Weighted Anderson clusters for the spin-½ Heisenberg chain of edge-sharing pentagons

Each cell n ∈ ℤ has spins aₙ, bₙ and cₙ of length ½ (ħ = 1), and

H = Σₙ [aₙ·bₙ₊₁ + 0.25 (bₙ·cₙ + cₙ·aₙ₊₁) + aₙ·bₙ].

Bound the ground-state energy per cell, e, by sharing each coupling among its copies in a finite cluster, equally and then optimally.

Gaps come from the printed, rounded bounds.

If the translates of K add up to H, then e is at least K's lowest level. All bounds are verified and rounded outwards. On the consecutive sites a₁, b₁, c₁, a₂, b₂ (written a₁…b₂), equal shares give

K = a₁·b₂ + (1/4) (b₁·c₁ + c₁·a₂) + (1/2) (a₁·b₁ + a₂·b₂).

The sectors of K begin at −(3 + √29)/8 ≈ −1.0481 for total spin ½ (5 multiplets), −0.691 for 3/2 (4) and 0.625 for 5/2 (1). So e ≥ −1.049.

On a₁…c₂, equal shares give

K = a₁·b₂ + (1/8) (b₁·c₁ + b₂·c₂) + (1/4) c₁·a₂ + (1/2) (a₁·b₁ + a₂·b₂).

The sectors of K begin at −1.082 for total spin 0 (5 multiplets), −1.039 for 1 (9), −0.722 for 2 (5) and 0.625 for 3 (1). So e ≥ −1.082.

The lowest multiplet has ⟨b₁·c₁⟩ = 0.16 and ⟨b₂·c₂⟩ = −0.31; ⟨a₁·b₁⟩ = −0.40 and ⟨a₂·b₂⟩ = −0.28. To first order, moving part of a positive coupling to a copy with a higher mean raises the level. Optimizing and rounding gives

K = a₁·b₂ + 0.22 b₁·c₁ + 0.03 b₂·c₂ + 0.25 c₁·a₂ + 0.44 a₁·b₁ + 0.56 a₂·b₂.

The sectors of K begin at −1.042 for total spin 0, −1.038 for 1, −0.703 for 2 and 0.625 for 3. So e ≥ −1.042.

Matrix-product states of bond dimension χ give e ≤ −0.821 (χ = 2), −0.897 (χ = 4), −0.906 (χ = 8), −0.909 (χ = 16), −0.912 (χ = 32) and −0.913 (χ = 48). For 12 of the 25 clusters tried, picked by their results, the table has the lower bound with equal shares, that level's total spin, and the bound with optimized shares. A gap is the distance to −0.913 as a fraction of |e| ≈ 0.913.

cluster | spins | states | equal shares | total spin | gap | optimized | gap | time
a₁…b₂ | 5 | 32 | −1.049 | ½ | 15% | −1.049 | 15% | 0.01 s
a₁…c₂ | 6 | 64 | −1.082 | 0 | 19% | −1.042 | 14% | 0.02 s
c₁…c₃ | 7 | 128 | −1.027 | ½ | 12% | −1.019 | 12% | 0.03 s
a₁…b₃ | 8 | 256 | −1.042 | 0 | 14% | −0.982 | 7.6% | 0.09 s
a₁…c₃ | 9 | 512 | −1.017 | ½ | 11% | −0.970 | 6.2% | 0.1 s
c₁…c₄ | 10 | 1024 | −1.003 | 0 | 9.9% | −0.967 | 5.9% | 0.3 s
a₁…b₄ | 11 | 2048 | −1.002 | ½ | 9.7% | −0.946 | 3.6% | 0.2 s
a₁…c₄ | 12 | 4096 | −0.996 | 0 | 9.1% | −0.945 | 3.5% | 1 s
b₁…a₅ | 12 | 4096 | −1.065 | 0 | 17% | −0.966 | 5.8% | 0.7 s
c₁…b₅ | 12 | 4096 | −0.996 | 0 | 9.1% | −0.945 | 3.5% | 0.7 s
c₁…c₅ | 13 | 8192 | −0.984 | ½ | 7.8% | −0.942 | 3.2% | 1 s
a₁…b₅ | 14 | 16384 | −0.980 | 1 | 7.3% | −0.934 | 2.3% | 6 s

So −0.934 ≤ e ≤ −0.913. The lower bound comes from the row a₁…b₅, by a separate certificate that is not printed. Optimized, a₁…c₃ already beats the −0.980 of 14 spins with equal shares. The cluster b₁…a₅, which cuts a₀·b₁, a₁·b₂, a₁·b₁ on the left and a₄·b₅, a₅·b₆, a₅·b₅ on the right, leaves an optimized gap of 0.053, which is 1.7 times the 0.032 of c₁…b₅, which cuts a₁·b₂, b₁·c₁ on the left and a₅·b₆, b₅·c₅ on the right. On a₁…b₄ optimizing gains 0.056. With the rest kept equal, reweighting aₙ·bₙ₊₁ and aₙ·bₙ alone recovers 23% of the unrounded gain; bₙ·cₙ and cₙ·aₙ₊₁ alone, 44% (separate gains need not add up).

On a₁…b₅, the rounded shares below, listed from left to right, prove e ≥ −0.935. This cluster's −0.934 in the table above uses the shares before rounding. At the optimum, some state of the lowest level gives all copies of a term one mean. The means are uncertified.

term | copies' means at equal shares | new shares | common mean at the optimum | trial state
aₙ·bₙ₊₁ | −0.54, −0.65, −0.65, −0.54 | 0.14, 0.36, 0.36, 0.14 | −0.539 | −0.539
bₙ·cₙ | −0.50, −0.27, −0.10, 0.03 | 0.02, 0.07, 0.1, 0.06 | −0.172 | −0.128
cₙ·aₙ₊₁ | 0.03, −0.10, −0.27, −0.50 | 0.06, 0.1, 0.07, 0.02 | −0.172 | −0.128
aₙ·bₙ | −0.40, −0.21, −0.18, −0.21, −0.40 | 0.05, 0.26, 0.38, 0.26, 0.05 | −0.309 | −0.310

Periodic rings have the uncertified energies per cell −0.9475 for 3 cells (below [−0.934, −0.913]), −0.9337 for 4 (inside) and −0.9235 for 5 (inside).

With coupling J on aₙ·bₙ₊₁ and aₙ·bₙ, the cluster a₁…c₂ has these rounded best shares. The upper bounds use χ ≤ 16.

J | equal-share bound | shares of bₙ·cₙ | aₙ·bₙ | e ≥ | e ≤
0.25 | −0.446 | 0.14, 0.11 | 0.06, 0.19 | −0.420 | −0.349
0.5 | −0.647 | 1/6, 1/12 | 1/6, 1/3 | −0.625 | −0.509
1.5 | −1.548 | 0.25, 0 | 0.75, 0.75 | −1.506 | −1.342
2 | −2.031 | 0.25, 0 | 1, 1 | −2.005 | −1.782